Ising model on the checkerboard lattice, with J₁, J₂, J₃, J₄, J₅ and J₅′

The infinite checkerboard lattice consists of the integer points (x, y) with x + y odd, with metric R² = x² + y². Only symmetries that also keep the grid of points with x and y both even count. Each site has a spin σ = ±1, and H = Σ J σᵢσⱼ, counting each pair once, with couplings labelled by symmetry class.

class | R² | example | pairs per site
1 | 2 | (1,0) to (0,1) | 2
2 | 4 | (−1,0) to (1,0) | 1
3 | 8 | (−1,0) to (1,2) | 2
4 | 10 | (3,0) to (0,1) | 4
5 | 16 | (−3,0) to (1,0) | 1
5′ | 16 | (0,1) to (4,1) | 1

Bound the ground-state energy per site, E₀, for (J₁, J₂, J₃, J₄, J₅, J₅′) = (4, 1, 1, −1, 1, 1), (−5, 1, 1, 1, −1, −1), (8, −5, 4, −3, 1, −2) and (−10, 1, 8, 3, 6, −10).

With spatial averages C = ⟨σᵢσⱼ⟩, the energy per site is E = 2J₁C₁ + J₂C₂ + 2J₃C₃ + 4J₄C₄ + J₅C₅ + J₅′C₅′. An inequality that holds in every state of a small cluster can be averaged over all the cluster's symmetry images. That makes it a linear constraint on these moments in any configuration, periodic or not. Below, a, b, c, … are the values on a cluster's sites, in order, and brackets give the classes of their pairs. Each step adds a constraint that the last optimum violates, and minimizes E again. The steps were picked from a wider search, with the final certificate known.

For (4, 1, 1, −1, 1, 1), E = 8C₁ + C₂ + 2C₃ − 4C₄ + C₅ + C₅′. Term by term, E ≥ −17 at the moments (C₁, C₂, C₃, C₄, C₅, C₅′) = (−1, −1, −1, 1, −1, −1).
On the triangle a (0,−1), b (3,0), c (1,2) [bc in class 3; ab, ac in 4], ⟨(b+c−a)²⟩ = 3 + 2C₃ − 4C₄ ≥ 1, as the sum is odd, so L₁ = 1 + C₃ − 2C₄ ≥ 0. It was −2 at the last optimum; now linear programming gives E ≥ −13 at (−1, −1, −1, 0, −1, −1).
On the right triangle a (−1,0), b (1,0), c (0,1) [ac, bc in 1; ab in 2], (a+b+c)² ≥ 1 gives L₂ = 1 + 2C₁ + C₂ ≥ 0. It was −2; now E ≥ −11 at (−1, 1, −1, 0, −1, −1).
On (1,0), (3,0), (0,1) [ac in 1; ab in 2; bc in 4], (a−b+c)² ≥ 1 gives L₃ = 1 + C₁ − C₂ − C₄ ≥ 0. It was −1; now E ≥ −9 at (−2/3, 1/3, −1, 0, −1, −1).
On (1,0), (0,1), (4,1) [ab in 1; ac in 4; bc in 5′], (a+b+c)² ≥ 1 gives L₄ = 1 + C₁ + C₄ + C₅′ ≥ 0. It was −2/3; now E ≥ −25/3 at (−2/3, 1/3, −1, 0, −1, −1/3).
On (−3,0), (1,0), (0,1) [bc in 1; ac in 4; ab in 5], (a+b+c)² ≥ 1 gives L₅ = 1 + C₁ + C₄ + C₅ ≥ 0. It was −2/3; now E ≥ −8 at (−1/2, 0, 0, 1/2, −1, −1).
The certificate is E + 8 = 2L₁ + (5/2)L₂ + (3/2)L₃ + L₄ + (1/2)L₅ + (1/2)(1 + C₅), in which no term is negative. From above, a search of periodic cells suggests σ = −1 only where 3x + y ≡ 1, 3 mod 8 (8-site cell). Per cell 12 of 16, 4 of 8, 8 of 16, 8 of 32, 8 of 8 and 8 of 8 pairs are antiparallel, which matches the optimum, so E₀ = −8.
Relative to the ordering energy (a uniformly random configuration’s energy minus this one’s), 8, the gap went 113%, 63%, 38%, 13%, 4.2%, 0, and dropping one constraint reopens it to 38% (L₁), 63% (L₂), 38% (L₃), 4.2% (L₄) or 4.2% (L₅). For general couplings the multipliers are 2J₃ on L₁, (J₁ + J₂ − 2J₃ − 2J₄)/2 on L₂, (J₁ − J₂ − 2J₃ − 2J₄)/2 on L₃, J₅′ on L₄, (J₁ − J₂ + 6J₃ + 6J₄ − 2J₅′)/2 on L₅ and (J₂ + 2J₅ + 2J₅′ − J₁ − 6J₃ − 6J₄)/2 on (1 + C₅). Varying J₅ alone, the proof holds for J₅ ≥ 1/2.

For (−5, 1, 1, 1, −1, −1), E = −10C₁ + C₂ + 2C₃ + 4C₄ − C₅ − C₅′. With L₁ to L₅, E ≥ −19 at (1, −1, −1, −1, 1, 1).
On (0,−1), (1,0), (2,1) [ab, bc in 1; ac in 3], (a−b+c)² ≥ 1 gives L₆ = 1 − 2C₁ + C₃ ≥ 0. It was −2; now E ≥ −15 at (1, −1, 1, −1, 1, 1).
On the sites of L₄, (a−b+c)² ≥ 1 gives L₇ = 1 − C₁ + C₄ − C₅′ ≥ 0. It was −2; now E ≥ −13 at (1, −1, 1, −1, 1, −1).
On the sites of L₂, (a+b−c)² ≥ 1 gives L₈ = 1 − 2C₁ + C₂ ≥ 0. It was −2; now E ≥ −11 at (1, 1, 1, −1, 1, −1).
On the sites of L₃, (b+c−a)² ≥ 1 gives L₉ = 1 − C₁ − C₂ + C₄ ≥ 0. It was −2; now E ≥ −9 at (1/3, −1/3, −1/3, −1, 1, −1/3).
On the sites of L₅, (a−b+c)² ≥ 1 gives L₁₀ = 1 − C₁ + C₄ − C₅ ≥ 0. It was −4/3; now E ≥ −23/3 at (1/3, −1/3, −1/3, −1, −1/3, −1/3).
On the sites of L₁, (a+b+c)² ≥ 1 gives L₁₁ = 1 + C₃ + 2C₄ ≥ 0. It was −4/3; now E ≥ −7 at (1/2, 0, 0, −1/2, 0, 0).
On a (0,−1), b (−1,0), c (1,0), d (3,0), e (0,1) [ab, ac, be, ce in 1; ae, bc, cd in 2; ad, de in 4; bd in 5], ⟨(a−b−c+d+e)²⟩ = 5 − 8C₁ + 2C₂ + 4C₄ − 2C₅ ≥ 1, so L₁₂ = 2 − 4C₁ + C₂ + 2C₄ − C₅ ≥ 0. It was −1; now E ≥ −6 at (1/2, 0, 0, −1/2, −1, 0).
On a (0,−1), b (−1,0), c (−2,1), d (2,1), e (1,2) [ab, bc, de in 1; ac, ad, be in 3; ae, bd, ce in 4; cd in 5′], ⟨(a−b+c−d+e)²⟩ = 5 − 6C₁ − 2C₃ + 6C₄ − 2C₅′ ≥ 1, so L₁₃ = 2 − 3C₁ − C₃ + 3C₄ − C₅′ ≥ 0. It was −1; now E ≥ −17/3 at (1/3, −1/3, −1/3, −1/3, −1/3, 1/3).
The certificate is E + 17/3 = (13/6)L₆ + (2/3)L₇ + (1/6)L₁₁ + L₁₂ + (1/3)L₁₃. Take σ = −1 only where y ≡ 0, 1, 5 mod 6 (6-site cell). Per cell 4 of 12, 2 of 6, 8 of 12, 16 of 24, 2 of 6 and 2 of 6 pairs are antiparallel, and the moments are (1/3, 1/3, −1/3, −1/3, 1/3, 1/3), so E₀ = −17/3.
Relative to the ordering energy, 17/3, the gap went 235%, 165%, 129%, 94%, 59%, 35%, 24%, 5.9%, 0, and dropping one constraint reopens it to 47% (L₆), 5.9% (L₇), 5.9% (L₁₁), 12% (L₁₂) or 5.9% (L₁₃). The simpler choice of σ = +1 everywhere has moments (1, 1, 1, 1, 1, 1), so the certificate's nonzero term is L₁₁ = 4, and it lies (1/6)·4 = 2/3 above the lower bound.

For (8, −5, 4, −3, 1, −2), E = 16C₁ − 5C₂ + 8C₃ − 12C₄ + C₅ − 2C₅′. With L₁ to L₁₃, E ≥ −68/3 at (−2/3, 1/3, −1, 0, −1/3, 1).
On the sites of L₆, (a+b+c)² ≥ 1 gives L₁₄ = 1 + 2C₁ + C₃ ≥ 0. It was −4/3; now E ≥ −17 at (−1/2, 0, 0, 1/2, −1, 1).
On the sites of L₄, (a+b−c)² ≥ 1 gives L₁₅ = 1 + C₁ − C₄ − C₅′ ≥ 0. It was −1; now E ≥ −16 at (0, 1, −1, 0, −1, 1).
On (−1,0), (1,0), (3,0) [ab, bc in 2; ac in 5], (a−b+c)² ≥ 1 gives L₁₆ = 1 − 2C₂ + C₅ ≥ 0. It was −2; now E ≥ −15 at (−1/2, 0, 0, 1/2, −1, 0).
On the sites of L₁₃, ⟨(a+b+c−d−e)²⟩ = 5 + 6C₁ − 2C₃ − 6C₄ − 2C₅′ ≥ 1, so L₁₇ = 2 + 3C₁ − C₃ − 3C₄ − C₅′ ≥ 0. It was −1; now E ≥ −44/3 at (−1/3, 1/3, −1/3, 1/3, −1/3, 1/3).
On a (1,−2), b (0,−1), c (−1,0), d (1,0), e (3,0), f (0,1), g (2,1), k (1,2) [ab, bc, bd, cf, df, dg, eg, fk, gk in 1; bf, cd, de in 2; ad, dk, fg in a further class 2′, with R² = 4; ac, ae, bg, ck, ek in 3; af, ag, be, bk, cg, ef in 4; ce in 5; ak in 5′], ⟨(2a+b+c−d+e−f−g−k)²⟩ = 11 + 8C₁ − 6C₂ + 2C₃ − 12C₄ + 2C₅ − 4C₅′ ≥ 1, so L₁₈ = 5 + 4C₁ − 3C₂ + C₃ − 6C₄ + C₅ − 2C₅′ ≥ 0. It was −2/3; now E ≥ −14 at (−2/5, 1/5, −1/5, 2/5, −3/5, −1/5).
The certificate is E + 14 = 2L₁ + 2L₃ + 5L₁₄ + L₁₈. Take σ = −1 only where y ≡ 0 mod 3 (6-site cell). Per cell 8 of 12, 2 of 6, 8 of 12, 8 of 24, 2 of 6 and 2 of 6 pairs are antiparallel, and the moments are (−1/3, 1/3, −1/3, 1/3, 1/3, 1/3), so E₀ = −14.
Relative to the ordering energy, 14, the gap went 62%, 21%, 14%, 7.1%, 4.8%, 0, and dropping one constraint reopens it to 29% (L₁), 14% (L₃), 48% (L₁₄) or 4.8% (L₁₈). The simpler choice of σ = −1 only where x ≡ 1 mod 2 (2-site cell) has moments (−1, 1, 1, −1, 1, 1), so the certificate's nonzero terms are L₁ = 4 and L₁₈ = 4, and it lies 2·4 + 4 = 12 above the lower bound.

For (−10, 1, 8, 3, 6, −10), E = −20C₁ + C₂ + 16C₃ + 12C₄ + 6C₅ − 10C₅′. With L₁ to L₁₈, E ≥ −33 at (0, −1, −1, 0, −1, 1).
On (−1,0), (3,0), (1,2) [ac, bc in 3; ab in 5], (a+b+c)² ≥ 1 gives L₁₉ = 1 + 2C₃ + C₅ ≥ 0. It was −2; now E ≥ −65/3 at (1/3, −1/3, −1/3, −1/3, −1/3, 1/3).
On a (0,−3), b (−1,−2), c (1,−2), d (−2,−1), e (0,−1), f (2,−1), g (−3,0), k (−1,0), l (1,0), m (3,0), o (−2,1), p (0,1), r (2,1), s (−1,2), t (1,2), u (0,3), add these lines, whose means follow the arrows:
  −(ek + el + kp + lp) − 2(ab + ac + dg + fm + go + mr + su + tu) − 4(be + ce + dk + fl + ko + lr + ps + pt) − 7(bd + cf + os + rt) → −80C₁
  2(ae + bc + do + fr + gk + lm + pu + st) → 16C₂
  2(ad + af + bg + cm + gs + mt + ou + ru) + bl + ck + dp + eo + er + fp + kt + ls → 24C₃
  4(bf + bo + cd + cr + ds + ft + ot + rs) + 3(bp + cp + dl + es + et + fk + kr + lo) + ak + al + eg + em + gp + ku + lu + mp → 64C₄
  2(ap + eu + gl + km) → 8C₅
  −8(bs + ct + df + or) → −32C₅′
  ag + am + gu + mu − (br + co + dt + fs) → 0, in a further class 6, with R² = 18
Over 2¹⁶ states the least sum is −64, so L₂₀ = 8 − 10C₁ + 2C₂ + 3C₃ + 8C₄ + C₅ − 4C₅′ ≥ 0. It was −4/3; now E ≥ −21 at (1/2, 0, 0, 0, −1, 1/2).
The certificate is E + 21 = (7/2)L₆ + 8L₇ + (11/2)L₁₉ + (1/2)L₂₀. Take σ = −1 only at (1,0), (0,1), (2,1), (1,2), with periods (4,0), (0,4) (8-site 2×2 cell). Per cell 8 of 16, 8 of 8, 16 of 16, 16 of 32, 0 of 8 and 0 of 8 pairs are antiparallel, and the moments are (0, −1, −1, 0, 1, 1), so E₀ = −21.
Relative to the ordering energy, 21, the gap went 57%, 3.2%, 0, and dropping one constraint reopens it to 17% (L₆), 15% (L₇), 52% (L₁₉) or 3.2% (L₂₀). The simpler choice of σ = −1 only where y ≡ 0, 1, 5 mod 6 (6-site cell) has moments (1/3, 1/3, −1/3, −1/3, 1/3, 1/3), so the certificate's nonzero terms are L₁₉ = 2/3 and L₂₀ = 2/3, and it lies (11/2)·(2/3) + (1/2)·(2/3) = 4 above the lower bound.

The searches whose results were kept took 1 s.